Two-dimensional BH⁵⁺ at a bond length of 1, odd in x: finding a lower bound with a short, complete proof

An electron moves in the xz plane around two fixed nuclei on the z axis: A, of charge 5, at z = −0.5, and B, of charge 1, at z = 0.5. The boron nucleus is A, not B. The electron's distances are a from A and b from B. E is the lowest level that is odd in x. In atomic units, without the constant Coulomb energy between A and B,
  H = −∇²/2 + V, with V = −5/a − 1/b.
A large variational calculation gives E ≈ −6.50829 (computed), and the continuum for this symmetry starts at 0. The task is to prove a lower bound without a basis set.

The configurations are |a − b| ≤ 1 ≤ a + b. Let c = (a² + b² − 1)/(2ab), the cosine of the angle between the directions to A and B. The lowest state is unique and has no nodes beyond those that its symmetry forces, so it is χ times a function of a and b, where χ = x. As ∇²χ = 0, ∇²(χf) = χΔf, where Δf = ∇²f + 2∇χ·∇f/χ. Then
  |∇a|² = 1, |∇b|² = 1, ∇a·∇b = c, Δa = 3/a, Δb = 3/b.

The local energy of φ = χ exp(−S) is
  W = Hφ/φ = V + ΔS/2 − |∇S|²/2.
For any state ψ of this form, integration by parts gives ⟨ψ|H − W|ψ⟩ = ∫|∇ψ − ψ∇φ/φ|²/2 ≥ 0, so E ≥ inf W (Barta's inequality). Here S must be finite inside the region. It may have cusps, but no kink across a line, which would add a delta function to W. To be checked by hand, the proof must be short, so allow at most 25 terms in the numerator of W minus a constant, as one fraction in a and b. Limits are for ε → 0⁺. Proved bounds are rounded outwards.

A beam search adds simple terms to S one at a time, within that limit, with constants sized from the variational calculation. At each step it keeps up to three forms of S, judged by their gap to the computed E and the length of the numerator, and in all it tries about 60. The steps below retrace the start of the winning form, and show in hindsight that all but the last fall short of the final bound. Each new term is compared with others that are picked afterwards, from those that do clearly worse, or from the best few of those that are too long for the search.

Start with S = αa + βb, for which
  W = (3α − 10)/(2a) + (3β − 2)/(2b) − α²/2 − β²/2 − αβc.
A search over simple configurations finds a few that bound inf W from above.
  At a = 1 + ε, b = ε (at B), εW tends to C₁ = 3β/2 − 1, which must not be negative.
  At a = ε, b = 1 + ε (at A), εW tends to C₂ = 3α/2 − 5, which must not be negative.
  At a = 0.5, b = 1.5 (on the axis, on the side of A), W is W₁ = −α²/2 − αβ − β²/2 + 3α + β − 32/3.
So inf W ≤ W₁ + 7C₁/3 + C₂ = −α²/2 − αβ − β²/2 + 9α/2 + 9β/2 − 18 = −63/8 − (2α + 2β − 9)²/8. Whatever the coefficients, that is at most −7.8.

Some candidates for a term γf, with all the coefficients optimized (computed):
  f | terms in the numerator | best γ | inf W
  ln(2 − a + b) | 15 | 0.92 | −6.56
  a/(1 + b) | 21 | −0.92 | −7.45
  b/(1 + a) | 21 | −0.99 | −7.44
  ln(2 + a + b) | 15 | no gain (meaning under about 1% of what is left to gain)
  (a − b)⁴ | 37 | −0.085 | −6.83
The winning form has f = ln(2 − a + b), for which Δf = −3/(a(2 − a + b)) + 3/(b(2 − a + b)) + 2(c − 1)/(2 − a + b)², so that S = αa + βb + γ ln(2 − a + b).
The winning form has one more term, ln(1 + a + b), which raises inf W to about −6.5178 (computed). But no short proof is found beyond this step, so stop here.
This step's optimum has α ≈ 3.67, β ≈ −0.193 and γ ≈ 0.917, and gives inf W ≈ −6.556. To leave room to round the coefficients, aim for E ≥ −6.56. No short proof of that is found, so settle for E ≥ −6.57.

Round the coefficients to fractions one at a time, optimizing the rest again. Repeat with larger denominators, and keep the shortest proof found. With S = 11a/3 − 11b/60 + 11 ln(2 − a + b)/12,
  ∂S/∂a = 11/3 − 11/(12(2 − a + b)) = 11(7 − 4a + 4b)/(12(2 − a + b))
  ∂S/∂b = 11/(12(2 − a + b)) − 11/60 = 11(3 + a − b)/(60(2 − a + b))
  ΔS = 11/a − 11/(20b) − 11/(4a(2 − a + b)) + 11/(4b(2 − a + b)) + 11(c − 1)/(6(2 − a + b)²)
Multiply W + 6.57 by D = 7200ab(2 − a + b)², which is positive, one part at a time:
  D(V + 6.57) = −28800a − 144000b + 28800a² + 304416ab − 144000b² − 7200a³ − 210816a²b + 254016ab² − 36000b³ + 47304a³b − 94608a²b² + 47304ab³
  DΔS/2 = −3300 + 11880a + 138600b + 1320a² − 153120ab + 151800b² − 1980a³ + 43560a²b − 81180ab² + 39600b³
  D|∇S|²/2 = 3025ab(7 − 4a + 4b)² + 605(3 + a − b)(7 − 4a + 4b)(−1 + a² + b²) + 121ab(3 + a − b)²
    = −12705 + 3025a − 3025b + 15125a² + 144474ab + 15125b² − 3025a³ − 165649a²b + 165649ab² + 3025b³ − 2420a⁴ + 53361a³b − 101882a²b² + 53361ab³ − 2420b⁴
  N = D(W + 6.57) = 9405 − 19945a − 2375b + 14995a² + 6822ab − 7325b² − 6155a³ − 1607a²b + 7187ab² + 575b³ + 2420a⁴ − 6057a³b + 7274a²b² − 6057ab³ + 2420b⁴
Put a = 1 − v + w and b = v + w, with 0 ≤ v ≤ 1 and w ≥ 0. Then
  N = 720 − 4477v − 1957w + 32749v² − 7828vw + 3623w² − 50520v³ − 7828v²w + 14492vw² + 24228v⁴ + 14492v²w²
    Its terms come closest to cancelling near v = 0.94, w = 0.27, so try simple squares, including some that are small there, and choose among them by linear programming:
    = (147 + 260v + 580v²)(2 − 7w)²/2 + 180v²(6 − 7v)² + 500v(1 − 4w)² + 400(1 − 6v)²(1 − v)² + (1 − v)²(20 + 142v + 94w + 971v²) + 6 + v + 7w + 2v² + 43w²/2 + 198v²w + 122vw² + 37v⁴ + 282v²w²
In the final forms, every term is a product of squares and of factors that are nonnegative in the allowed ranges, so W ≥ −6.57 everywhere, and E ≥ −6.57.